The equation of state of the Kondo lattice model on the zigzag ladder

Spin-½ electrons move on an infinite one-dimensional lattice. Each site i also has a localized spin ½, labelled i′. The bonds are of two types:
  α (first neighbours): j–(j+1), with t = 1
  β (second neighbours): j–(j+2), with t = −1
Each site has four bonds.

  H = −Σ_bonds t T_ij + Σ_sites J_K S_i·S_i′,

with T_ij = Σ_σ (c†_iσ c_jσ + h.c.), n_i = n_i↑ + n_i↓ and S_i the spin at i. Here J_K = 4. Let e(n) be the ground-state energy per site at n electrons per site. What do bounds on it prove about the chemical potential, the charge gap at n = 1 and phase separation?

Bounds are rounded outwards (lower ones down, upper ones up), the lines' intercepts down and trial values Φ up. Percentages come from the printed numbers.

Lower bounds come from Anderson's argument. In a symmetry-averaged state equivalent terms have equal means, so one cell of H − μ Σ n_i has the same mean as any cluster operator h with the same total coefficient for each type of term. That mean is at least the lowest level of h over all particle numbers. The coefficients are optimized on the sites 0 1 2, and then on 0 1 2 3 4, there with T_ij and S_i·S_j allowed on further pairs, in 2 s a point. Upper bounds are from matrix-product states of bond dimension up to 56. The gap between the two is given relative to the energy that the upper bound gains over uncorrelated sites, filled at random so as to minimize just the on-site terms.

At n = 1, with sites numbered from 1 as listed, the coefficients on three sites, at μ = 0.01, round to
  h = −(T_12 + T_23)/2 + T_13 + 4(S_1·S_1′ + S_3·S_3′)/2 − 0.11(n_1 + n_3)/2 + 0.1 n_2.
With 0, 1, 2, … electrons the lowest levels are about 0.00, −2.30, −3.696, −3.697, −3.662, −2.40, −0.02. The proved minimum gives e ≥ −3.6971 + 0.01 ≥ −3.688.

The table's other lower bounds, including all those on 5 sites, come from separate certificates that are not shown. Unless stated otherwise, what follows uses the better lower bound in each row. Each certificate holds at every density, as a line of slope μ below e(n).
n | lower bound, 3 sites | lower bound, 5 sites | upper bound | uncorrelated sites | gap | the better bound's line
1/3 | −1.704 | −1.565 | −1.466 | −1.000 | 21% | −0.112 − 4.359n
1/2 | −2.417 | −2.202 | −2.085 | −1.500 | 20% | −0.505 − 3.395n
2/3 | −3.065 | −2.739 | −2.623 | −2.000 | 19% | −0.77 − 2.954n
3/4 | −3.235 | −2.972 | −2.851 | −2.250 | 20% | −1.022 − 2.6n
1 | −3.688 | −3.351 | −3.329 | −3.000 | 6.7% | −3.414 + 0.063n
4/3 | −3.173 | −2.788 | −2.627 | −2.000 | 26% | −5.772 + 2.238n
3/2 | −2.635 | −2.336 | −2.175 | −1.500 | 24% | −6.946 + 3.073n
5/3 | −2.045 | −1.759 | −1.637 | −1.000 | 19% | −8.343 + 3.95n
7/4 | −1.534 | −1.419 | −1.321 | −0.750 | 17% | −8.794 + 4.214n
Exactly, e(0) = 0 and e(2) = 0.

Since e is convex, its slopes on either side of n lie between those of any chords to a lower and a higher density. The best chords give:
  n = 1/3: μ ≥ (−1.565 − 0)/(1/3) ≥ −4.70 and μ ≤ (−2.623 + 1.565)/(1/3) ≤ −3.17
  n = 1/2: μ ≥ (−2.202 − 0)/0.5 ≥ −4.41 and μ ≤ (−2.851 + 2.202)/0.25 ≤ −2.59
  n = 2/3: μ ≥ (−2.739 + 1.466)/(1/3) ≥ −3.82 and μ ≤ (−3.329 + 2.739)/(1/3) ≤ −1.77
  n = 3/4: μ ≥ (−2.972 + 2.085)/0.25 ≥ −3.55 and μ ≤ (−3.329 + 2.972)/0.25 ≤ −1.42
  n = 1: μ ≥ (−3.351 + 2.851)/0.25 ≥ −2.00 and μ ≤ (−2.627 + 3.351)/(1/3) ≤ 2.18
  n = 4/3: μ ≥ (−2.788 + 3.329)/(1/3) ≥ 1.62 and μ ≤ (−1.637 + 2.788)/(1/3) ≤ 3.46
  n = 3/2: μ ≥ (−2.336 + 3.329)/0.5 ≥ 1.98 and μ ≤ (−1.321 + 2.336)/0.25 ≤ 4.06
  n = 5/3: μ ≥ (−1.759 + 2.627)/(1/3) ≥ 2.60 and μ ≤ (−1.321 + 1.759)/(1/12) ≤ 5.26
  n = 7/4: μ ≥ (−1.419 + 2.175)/0.25 ≥ 3.02 and μ ≤ (0 + 1.419)/0.25 ≤ 5.68
The charge gap at n = 1, the jump of the slope, is at most 2.18 + 2.00 = 4.18. Chords cannot show that it is positive.

If two densities coexist, e is linear between them. That rules out these pairs, and any that enclose them:
  0 and 2/3: mixed with weights 1/2 and 1/2, they have energy at least −1.370, but e(1/3) ≤ −1.466;
  1/2 and 1: mixed with weights 1/2 and 1/2, they have energy at least −2.777, but e(3/4) ≤ −2.851;
  3/4 and 4/3: mixed with weights 4/7 and 3/7, they have energy at least −2.894, but e(1) ≤ −3.329;
  1 and 5/3: mixed with weights 1/2 and 1/2, they have energy at least −2.555, but e(4/3) ≤ −2.627;
  5/3 and 2: mixed with weights 3/4 and 1/4, they have energy at least −1.320, but e(7/4) ≤ −1.321.

At a given μ the density minimizes e − μn. A line a + sn and a trial value Φ of e − μn then require a + (s − μ)n ≤ Φ.
  At μ = −2.5 the state with n = 3/4 reaches −0.976, so n ≥ (−0.976 + 0.505)/(−3.395 + 2.5) ≥ 0.52 and n ≤ (−0.976 + 3.414)/(0.063 + 2.5) ≤ 0.96.
  At μ = −1 the state with n = 1 reaches −2.329, so n ≥ (−2.329 + 1.022)/(−2.6 + 1) ≥ 0.81 and n ≤ (−2.329 + 3.414)/(0.063 + 1) ≤ 1.03.
  At μ = 1 the state with n = 1 reaches −4.329, so n ≥ (−4.329 + 3.414)/(0.063 − 1) ≥ 0.97 and n ≤ (−4.329 + 5.772)/(2.238 − 1) ≤ 1.17.
  At μ = 2.5 the state with n = 4/3 reaches −5.960, so n ≥ (−5.960 + 3.414)/(0.063 − 2.5) ≥ 1.04 and n ≤ (−5.960 + 8.343)/(3.95 − 2.5) ≤ 1.65.